The best order of 4 unequal ions in a linear harmonic trap

4 classical particles move on the x axis: 1 of kind A (charge q = 2, trap energy x² + 0.2x), 1 of kind B (charge q = 3, trap energy 1.5x²) and 2 of kind C (charge q = 3, trap energy 1.5x² − 1.5x). A pair at distance r adds qq′/r. Find the order in the ground state, and enclose its energy E₀.

Bounds, including the cost of other orders, are rounded outwards (lower ones down, upper ones up), and the closest rival's energy down and its slack up. Percentages come from the printed bounds.

In a fixed order each pair energy is convex in x′ − x, so it lies above its tangent at trial positions, a constant force qq′/r². The particles then decouple. With G the net force on one from the others and the linear term, minimizing kx²/2 − Gx, where k = q, gives E ≥ E_trial − Σ (kx − G)²/(2k) for that whole order. Take ABCC at −2.1, −0.7, 0.8, 2.3. For each later particle, a row gives the distance, the pair energy and the force on that particle.
A₁ | 1.4, 4.286, 3.061 | 2.9, 2.069, 0.713 | 4.4, 1.364, 0.31
B₂ | 1.5, 6, 4 | 3, 3, 1
C₃ | 1.5, 6, 4
particle | G | kx | slack
A₁ | −4.284 | −4.2 | 0.0018
B₂ | −1.939 | −2.1 | 0.0043
C₃ | 2.213 | 2.4 | 0.0058
C₄ | 6.81 | 6.9 | 0.0014
The rows' pair energies sum to 7.719 + 9 + 6, and the trap adds 8.970. The minimum for ABCC is therefore in [31.675, 31.689].

trial for ABCC | lower | upper | gap/E₀
equal spacing 1.5 from −2.15, matched to the equilibrium | 31.61 | 31.73 | 0.38%
equilibrium rounded to 0.1 | 31.675 | 31.689 | 0.044%
equilibrium rounded to 0.01 | 31.6823 | 31.6851 | 0.0088%
equilibrium rounded to 0.001 | 31.6845139 | 31.6845173 | 1.1×10⁻⁵%

The closest rival, BACC, taken at −1.8, −0.5, 0.8, 2.3, has the unbalanced forces −0.017, 0.035, −0.018, −0.099, so it can't go below its energy less its slack, 32.285 − 0.003 = 32.282. Certifying all 12 orders at their equilibria, in interval arithmetic, took 0.01 s.
rank | order | spacings | E, at least
1 | ABCC | 1.41, 1.48, 1.50 | 31.6845165
2 | BACC | 1.30, 1.29, 1.49 | 32.284
3 | ACBC | 1.45, 1.33, 1.54 | 33.78
4 | BCAC | 1.53, 1.15, 1.34 | 34.04
5 | BCCA | 1.55, 1.36, 1.25 | 35.57
6 | ACCB | 1.46, 1.36, 1.36 | 35.95
7 | CABC | 1.18, 1.18, 1.54 | 35.99
8 | CBAC | 1.36, 1.18, 1.36 | 36.20
9 | CBCA | 1.37, 1.40, 1.26 | 37.76
10 | CACB | 1.19, 1.22, 1.36 | 38.17
11 | CCBA | 1.40, 1.26, 1.28 | 39.75
12 | CCAB | 1.39, 1.09, 1.22 | 39.83
The first equilibrium's energy is at most 31.6845166. So 31.6845165 ≤ E₀ ≤ 31.6845166, and the ground state is ABCC. Any other order costs at least 0.59 more, about 1.9% of E₀.